Ground-state bootstrap of coupled anharmonic modes

On the whole of ℝ², with ħ = 1, H = ½(p_x² + p_y²) + V and
  V = 0.1x⁴ + 0.5y² + 0.5y⁴ + 0.5x²y² + 2xy.
Bound the ground energy E₀ on both sides.

Bounds, including derived ones, are rounded outwards (lower ones down, upper ones up). Widths and growth factors come from the printed numbers, and keep two significant digits.

The ground state is invariant under (x, y) → (−x, −y). The partial derivatives of V are
  V_x = 0.4x³ + xy² + 2y
  V_y = x²y + 2y³ + 2x + y
Stationarity, ⟨[H, O]⟩ = 0, gives
  O = xp_x: ⟨p_x²⟩ = 0.4⟨x⁴⟩ + ⟨x²y²⟩ + 2⟨xy⟩
  O = yp_y: ⟨p_y²⟩ = ⟨x²y²⟩ + 2⟨y⁴⟩ + 2⟨xy⟩ + ⟨y²⟩
  O = xp_y − yp_x: 0.6⟨x³y⟩ + ⟨xy³⟩ + 2⟨x²⟩ + ⟨xy⟩ − 2⟨y²⟩ = 0
So E₀ = ⟨ε⟩, with ε = 0.3x⁴ + 1.5x²y² + 1.5y⁴ + 4xy + y².

Every state has ⟨O†O⟩ ≥ 0, and the ground state also has ⟨O†[H, O]⟩ ≥ 0, as O cannot lower its energy. For O = ∂_x + W, with a polynomial W, these are ⟨P⟩ ≥ 0 and ⟨N⟩ ≥ 0, where
  P = xV_x + W² − W_x, N = ½V_xx − 2WV_x + 0.5|∇W|², and likewise in the other variables.

From below:
  O = ∂_x + 0.7x + 0.8y: P₁ = 0.4x⁴ + x²y² + 0.49x² + 3.12xy + 0.64y² − 0.7
  O = ∂_y + 0.8x + 1.7y: P₂ = x²y² + 2y⁴ + 0.64x² + 4.72xy + 3.89y² − 1.7
  ε − 0.5P₁ − 0.5P₂ = 0.1x⁴ + 0.5x²y² + 0.5y⁴ − 0.565x² + 0.08xy − 1.265y² + 1.2
This equals 0.35 + vᵀGv, where the positive pivots of G's Gaussian elimination show that it is a sum of squares:
  v = (y², xy, x², 1), G = [0.5, 0, 0.22, −0.6325; 0, 0.06, 0, 0.04; 0.22, 0, 0.1, −0.2825; −0.6325, 0.04, −0.2825, 0.85], pivots ≈ 0.50, 0.060, 0.0032, 0.018
Hence E₀ ≥ 0.35.

From above:
  O = ∂_x + 1.33x + 0.303y: N₃ = −1.064x⁴ − 0.2424x³y − 2.66x²y² − 0.606xy³ + 0.6x² − 5.32xy − 0.712y² + 0.9303545
  O = ∂_y + 0.303x + 2.22y: N₄ = −0.606x³y − 4.44x²y² − 1.212xy³ − 8.88y⁴ − 0.712x² − 9.486xy − 1.44y² + 3.0101045
  −ε − 0.34N₃ − 0.22N₄ = 0.06176x⁴ + 0.215736x³y + 0.3812x²y² + 0.47268xy³ + 0.4536y⁴ − 0.04736x² − 0.10428xy − 0.44112y² − 0.97854352
This equals −1.19 + vᵀGv:
  v = (y², xy, x², 1), G = [0.4536, 0.23634, 0.05, −0.22056; 0.23634, 0.2812, 0.107868, −0.05214; 0.05, 0.107868, 0.06176, −0.02368; −0.22056, −0.05214, −0.02368, 0.21145648], pivots ≈ 0.45, 0.16, 0.014, 0.0062
Hence E₀ ≤ 1.19.

Give weight 1 to x and y and weight 2 to each momentum. Both conditions, for all O up to a total weight, and stationarity, for products of two such O, form a semidefinite program in the moments. Its least and greatest ⟨H⟩ bound E₀, and its duals are checked exactly. The width between the bounds is relative to the zero-point energy, E₀ − min V ≈ 1.59.

constraints | free moments | lower | upper | width | seconds
⟨V⟩ with position moments only | 8 | −0.7581 | none | — | 0.01
weight 2, without ⟨O†[H, O]⟩ ≥ 0 | 7 | 0.37 | none | — | 0.01
weight 2 (8 operators) | 7 | 0.37 | 1.07 | 0.44 | 0.02
weight 3 (16 operators) | 15 | 0.816 | 0.97 | 0.097 | 0.04
weight 4 (30 operators) | 24 | 0.835676 | 0.8434 | 0.0049 | 0.1
weight 5 (50 operators) | 39 | 0.8357730 | 0.8357818 | 5.5×10⁻⁶ | 0.6
weight 6 (80 operators) | 55 | 0.83577481 | 0.83577483 | 1.3×10⁻⁸ | 3

Trial states give E₀ ≤ 1.04 (Hartree product) and E₀ ≤ 0.83577483 (44 oscillator states a variable). The bootstrap's upper bound passes the first at weight 3.

With constraints left out at weight 4, each bound's distance from the opposite end of the best interval, [0.83577481, 0.83577483], grows by the factor in brackets:

restriction | lower | upper
momenta appear in no product | 0.811 (×250) | 1.03 (×25)
no O above weight 2 mixes variables | 0.824 (×120) | 0.934 (×13)
⟨O†O⟩ only without momenta | 0.56 (×2800) | 0.927 (×12)
no O of weight 4 acts on x | 0.8304 (×54) | 0.95 (×15)
no O of weight 4 acts on y | 0.8308 (×50) | 0.94 (×14)

The same constraints bound other means. The further columns are uncertified.

mean of | certified at weight 4 | a loose optimum at weight 2, without ⟨O†[H, O]⟩ ≥ 0 | Hartree product state
x² | [0.854, 0.874] | 1.477 | 0.95
y² | [0.3928, 0.3974] | 0.61 | 0.40
xy | [−0.3218, −0.3118] | −0.69 | −0.29
x⁴ | [1.735, 1.787] | 3.147 | 1.99
p_x² | [0.457, 0.470] | 0.36 | 0.60

The loose optimum has ⟨x⁴⟩/⟨x²⟩² = 1.44, while the true ratio is in [2.27, 2.46]. The variance of x is at least 0.854, so the dipole sum rule makes its polarizability at least 4 × 0.854² ≥ 2.917. The harmonic approximation min V + ½Σω, with min V ≈ −0.758 and ω ≈ 1.54, 2.36, gives 1.192, which is provably too high.